The spin of five strongly repelling electrons on a seven-site cluster with 17 bonds

The seven sites have one orbital each, and the 17 bonds are 1–2–…–7, 1–4, 1–6, 1–7, 2–5, 2–6, 2–7, 3–6, 3–7, 4–6, 4–7 and 5–7. The Hamiltonian is H = −t Σ hᵢⱼ + U Σ nᵢ↑nᵢ↓, where hᵢⱼ = Σσ (c†ᵢσ cⱼσ + h.c.) hops along a bond. Here t = 1, so energies are in units of t.

This finite Hubbard model holds five electrons, and E(S) is its lowest energy with total spin S. Which spin does the ground state have at large U, and from which U on can that be proved?

Each U that suffices for the proof is rounded up, as are bounds marked ≤. Ratios come from the printed numbers.

The one-electron levels are −4.9587, 0 (three times), 1, 1.4428 and 2.5159. The fully polarized state fills the lowest five, for an energy of −3.9587 at any U. Let T be the hopping, P project on states with no doubly occupied site, and Q = 1 − P. At U = ∞ only PTP is left.

S | multiplets in P | in Q | lowest of T | lowest of PTP
1/2 | 105 | 385 | −9.9174 | −5.2516
3/2 | 84 | 140 | −9.9174 | −5.4037
5/2 | 21 | 0 | −3.9587 | −3.9587

The quartet wins at U = ∞, and since that state feels no repulsion, its energy E* ≈ −5.4037 is an upper bound at every U. For another spin, let γ be the height of PTP above E*, and κ the depth of T below E*, so that Q(H − E*)Q ≥ U − κ. With B = QTP, the Schur complement shows that this spin lies above E* once U > κ + ‖B(PTP − E*)⁻¹B†‖, and more crudely once U > κ + ‖B‖²/γ. For S = 1/2 the crude value is about 4.5137 + 30.00/0.1521. Keeping all of QHQ gives the exact U at which the spin passes E*. Each value is rounded up and verified (0.09 s in all), and covers every larger U. S = 5/2 has no states in Q, and stays above E*.

S | κ | γ | ‖B‖² | U that suffices: crude | with the resolvent | with all of QHQ
1/2 | 4.5137 | 0.1521 | 30.00 | 202 | 199 | 191

So the ground state is a quartet for every U ≥ 191. The crude test asks for 1.06 times that, and the resolvent for 1.04 times. The quartet's own energy is lower at finite U, and an upper bound found at one U holds for all smaller U. Using it in place of E* extends the proof a step at a time.

from U | E(3/2) ≤ | first other spin to reach it | proved down to U
191 | −5.5247 | 1/2 | 105
105 | −5.6216 | 1/2 | 76.2
76.2 | −5.7013 | 1/2 | 62
62 | −5.7666 | 1/2 | 53.7
53.7 | −5.8200 | 1/2 | 48.3
48.3 | −5.8640 | 1/2 | 44.5
44.5 | −5.9010 | 1/2 | 41.8
41.8 | −5.9311 | 1/2 | 39.7

Together these prove S = 3/2 for all U ≥ 39.7, where we stop. Uncertified values of E(S) − E*, for the spins that depend on U, are:

U | S = 1/2 | S = 3/2
5 | −2.741 | −2.660
10 | −1.867 | −1.769
20 | −1.073 | −1.026
50 | −0.398 | −0.446
100 | −0.133 | −0.229
200 | 0.007 | −0.116
500 | 0.094 | −0.047

Other electron numbers N < 7 go the same way.

N | E* | other S | κ | γ | ‖B‖² | U with the resolvent | with all of QHQ
2 | −8.1969 (S = 0) | 1 | −3.2382 | 3.2382 | 0.00 | 0 | 0
3 | −7.5086 (S = 1/2) | 3/2 | −2.5499 | 2.5499 | 0.00 | 0 | 0
4 | −6.5114 (S = 1) | 0 | 3.4060 | 0.1543 | 27.52 | 161 | 153
4 | the same | 2 | −1.5527 | 1.5527 | 0.00 | 0 | 0
6 | −3.1528 (S = 1) | 0 | 6.7646 | 0.2355 | 32.00 | 141 | 133
6 | the same | 2 | 5.7646 | 0.0606 | 20.00 | 324 | 317
6 | the same | 3 | −0.6369 | 0.6369 | 0.00 | 0 | 0